A lower bound worked in full for CHOS, (3e, 3o)

The model geometry is planar Cs, with these bond lengths in Å: C–S 1.76; C–O 1.20; C–H 1.12. Angles: O–C–S 126°, H–C–S 110°. H is the Coulomb Hamiltonian of 3 electrons in the 3 natural orbitals of a ²A′ CASSCF/cc-pVDZ solution, with 14 inner orbitals (11 a′, 3 a″) kept full.

Orbitals (Cs labels; main atomic weights):
1 (a′): σ(C–H); H 1s 44%, C 2p 37%
2 (a′): S 3p
3 (a′): σ*(C–H); H 1s 52%, C 2p 22%

With E_pq = Σ_σ a†_pσ a_qσ, and leaving out the constant energy of the nuclei and inner orbitals, H = Σ h_pq E_pq + ½ Σ (pq|rs)(E_pq E_rs − δ_qr E_ps). The integrals below, rounded to whole millihartrees (mEh), define this finite model, whose lower bounds say nothing about the continuum. Those not related to them by permutation symmetry are zero.
h₁₁ = −1625, h₂₂ = −961, h₃₃ = −759, h₁₂ = 19, h₁₃ = 33, h₂₃ = 14
(11|11) = 681, (22|22) = 476, (33|33) = 712, (11|22) = 247, (11|33) = 670, (22|33) = 242
(12|12) = 8, (13|13) = 169, (23|23) = 3
(11|12) = −43, (11|13) = −6, (11|23) = −11, (12|13) = −7, (12|22) = 22, (12|23) = 2, (12|33) = −43, (13|22) = −25, (13|23) = −18, (13|33) = 5, (22|23) = 9, (23|33) = −13

Enclose its lowest doublet energy E by a trial state and a certificate short enough to check.

Energy bounds are rounded outwards (lower ones down, upper ones up), and floors on eigenvalues and the certificate's constant are rounded down. Gaps come from the printed energies.

The determinant Φ with occupations |210⟩ has E₀ = 2h₁₁ + h₂₂ + (11|11) + 2(11|22) − (12|12) = −3044. These orthogonal functions have its spin:
E₃₁²Φ/2, with coupling to Φ (13|13) = 169, lies −2h₁₁ + 2h₃₃ − (11|11) + (33|33) − 2(11|22) + 2(22|33) + (12|12) − (23|23) = 1758 above it
E₃₁E₃₂Φ, with coupling to Φ (13|23) = −18, lies −h₁₁ − h₂₂ + 2h₃₃ − (11|11) + (33|33) − 2(11|22) + 2(11|33) + (12|12) − (13|13) = 1784 above it
On Φ and these, H − E₀ has the lower triangle [0; 169, 1758; −18, 49, 1784]. The coefficients 1, −0.1, 0.01 give E ≤ −3044 − 16.4996/1.0101 ≤ −3060.33. Full CI, which is numerically exact, gives E ≤ −3060.438, so the correlation energy E₀ − E is 16.438 mEh.

On 3 electrons, H is a sum over pairs of K = (h + h′)/2 + v, where h and h′ act on the pair's two electrons and v is their repulsion. A doublet has on average 1.5 singlet and 1.5 triplet pairs. Each costs at least K's lowest eigenvalue for its spin (the D condition). The normalized pair 11 has 2×(−1625)/2 + 681 = −944.0, and 12 has (−1625 − 961)/2 + 247 ± 8. Here are K's blocks, as rounded lower triangles, each with a floor on its eigenvalues that was proved by exact elimination.
Singlet 11, 12, 13, 22, 23, 33: [−944.0; −47.4, −1038.0; 14.8, −11.0, −353.0; 8.0, 44.5, 2.8, −485.0; −9.9, −6.5, −51.5, 22.6, −615.0; 169.0, −25.5, 30.4, 3.0, −8.5, −47.0] ≥ −1063.5
Triplet 12, 13, 23: [−1054.0; 3.0, −691.0; 10.5, −15.5, −621.0] ≥ −1054.3
So E ≥ −1.5×1063.5 − 1.5×1054.3 = −3176.7, a gap of 707% of the correlation energy.

Holes give the Q condition. The full shell has the Fock elements F₁₁ = −1625 + 681 + 2×247 − 8 + 2×670 − 169 = 713, F₂₂ = −961 + 476 + 2×247 − 8 + 2×242 − 3 = 482, F₃₃ = −759 + 712 + 2×670 − 169 + 2×242 − 3 = 1605, F₁₂ = −70, F₁₃ = −20 and F₂₃ = −5, and the energy tr(h + F) = −545. Its 3 holes have −F for h and the same repulsion, and form 1.5 singlet and 1.5 triplet pairs.
Singlet 11, 12, 13, 22, 23, 33: [−32.0; −11.3, −342.5; 5.7, −15.5, −320.0; 8.0, 80.6, 2.8, −6.0; −9.9, −13.0, −26.0, 16.3, −798.5; 169.0, −25.5, 21.2, 3.0, −14.8, −893.0] ≥ −927.8
Triplet 12, 13, 23: [−358.5; −1.5, −658.0; 17.0, 10.0, −804.5] ≥ −805.9
So E ≥ −545 − 1.5×927.8 − 1.5×805.9 ≥ −3145.6, a gap of 518%.

Subtracting squares first does better. Let γ_pq = ⟨E_pq⟩ and Γ_pq,rs = Σ_στ ⟨a†_pσ a†_qτ a_sτ a_rσ⟩ = Γ_qp,sr = Γ_rs,pq in a real state, so that ⟨H⟩ = Σ h_pq γ_pq + ½ Σ (pr|qs) Γ_pq,rs. ‖B‖² is ⟨B†B⟩ summed over any spin components, P†_pq = a†_p↑a†_q↓ + a†_q↑a†_p↓ (one term if p = q), and σ_pq = a†_p σ a_q with Pauli's matrices.
s₁ = ‖P†₁₁ − 0.21P†₁₂ + 0.1P†₃₃‖² = 1.0982 − 1.0441γ₁₁ − 0.0441γ₂₂ − 0.01γ₃₃ + 0.42γ₁₂ + 0.5Γ₁₁,₁₁ + 0.0441Γ₁₂,₁₂ + 0.0441Γ₁₂,₂₁ + 0.005Γ₃₃,₃₃ − 0.42Γ₁₁,₁₂ + 0.1Γ₁₁,₃₃ − 0.042Γ₁₂,₃₃
s₂ = ‖P†₁₃ + 0.2P†₁₁ + 0.03P†₃₃‖² = 2.0409 − 1.04γ₁₁ − 1.0009γ₃₃ − 0.46γ₁₃ + 0.02Γ₁₁,₁₁ + Γ₁₃,₁₃ + Γ₁₃,₃₁ + 0.00045Γ₃₃,₃₃ + 0.4Γ₁₁,₁₃ + 0.006Γ₁₁,₃₃ + 0.06Γ₁₃,₃₃
s₃ = ‖σ₃₃ − 0.15σ₂₃‖² = 3.0675γ₃₃ − 0.045Γ₂₃,₂₃ − 0.0225Γ₂₃,₃₂ − 3Γ₃₃,₃₃ + 0.9Γ₂₃,₃₃
s₄ = ‖P†₁₁ − 0.2P†₁₃ + 0.1P†₃₃‖² = 1.09 − 1.04γ₁₁ − 0.05γ₃₃ + 0.44γ₁₃ + 0.5Γ₁₁,₁₁ + 0.04Γ₁₃,₁₃ + 0.04Γ₁₃,₃₁ + 0.005Γ₃₃,₃₃ − 0.4Γ₁₁,₁₃ + 0.1Γ₁₁,₃₃ − 0.04Γ₁₃,₃₃

In ⟨H⟩ − 308.1s₁ − 144.4s₂ − 154.1s₃ − 49.8s₄, these coefficients change:
constant: −1.0982×308.1 − 2.0409×144.4 − 1.09×49.8 ≥ −687.35
γ₁₁: −1625 + 1.0441×308.1 + 1.04×144.4 + 1.04×49.8 ≈ −1101.34
γ₂₂: −961 + 0.0441×308.1 ≈ −947.41
γ₃₃: −759 + 0.01×308.1 + 1.0009×144.4 − 3.0675×154.1 + 0.05×49.8 ≈ −1081.6
γ₁₂: 38 − 0.42×308.1 ≈ −91.4
γ₁₃: 66 + 0.46×144.4 − 0.44×49.8 ≈ 110.51
Γ₁₁,₁₁: 340.5 − 0.5×308.1 − 0.02×144.4 − 0.5×49.8 ≈ 158.66
Γ₁₂,₁₂: 247 − 0.0441×308.1 ≈ 233.41
Γ₁₂,₂₁: 8 − 0.0441×308.1 ≈ −5.59
Γ₁₃,₁₃: 670 − 144.4 − 0.04×49.8 ≈ 523.61
Γ₁₃,₃₁: 169 − 144.4 − 0.04×49.8 ≈ 22.61
Γ₂₃,₂₃: 242 + 0.045×154.1 ≈ 248.93
Γ₂₃,₃₂: 3 + 0.0225×154.1 ≈ 6.47
Γ₃₃,₃₃: 356 − 0.005×308.1 − 0.00045×144.4 + 3×154.1 − 0.005×49.8 ≈ 816.45
Γ₁₁,₁₂: −86 + 0.42×308.1 ≈ 43.4
Γ₁₁,₁₃: −12 − 0.4×144.4 + 0.4×49.8 = −49.84
Γ₁₁,₃₃: 169 − 0.1×308.1 − 0.006×144.4 − 0.1×49.8 ≈ 132.34
Γ₁₂,₃₃: −36 + 0.042×308.1 ≈ −23.06
Γ₁₃,₃₃: 10 − 0.06×144.4 + 0.04×49.8 ≈ 3.33
Γ₂₃,₃₃: −26 − 0.9×154.1 = −164.69
Sharing each, unrounded, among its equal moments gives new integrals, and a new K.
Singlet 11, 12, 13, 22, 23, 33: [−784.02; −1.63, −796.55; 3.83, −11.00, −545.26; 8.00, −1.20, 2.83, −471.41; −9.90, 4.63, −83.85, 22.63, −759.11; 132.34, −16.31, 41.43, 3.00, −106.55, 551.29] ≥ −797.21
Triplet 12, 13, 23: [−785.38; 3.00, −590.47; −0.63, −47.85, −772.04] ≥ −785.44
So E ≥ −687.35 − 1.5×797.21 − 1.5×785.44 ≥ −3061.33, a gap of 5.4%, and with the short trial state −3061.33 ≤ E ≤ −3060.33.

What each square buys, with the weights optimized afresh each time:
square | E ≥ with those up to it | E ≥ with all but it
s₁ | −3088.7 | −3142.0
s₂ | −3069.1 | −3081.3
s₃ | −3061.5 | −3065.6
s₄ | −3061.3 | −3061.5

A semidefinite program over all squares of aa, a†a† and a†a (DQG) certifies −3060.449 (a gap of 0.067%, in 0.01 s). Adding T1 and T2′, the sums of two squares of cubic operators whose three-electron terms cancel, gives −3060.439 (exact but for rounding).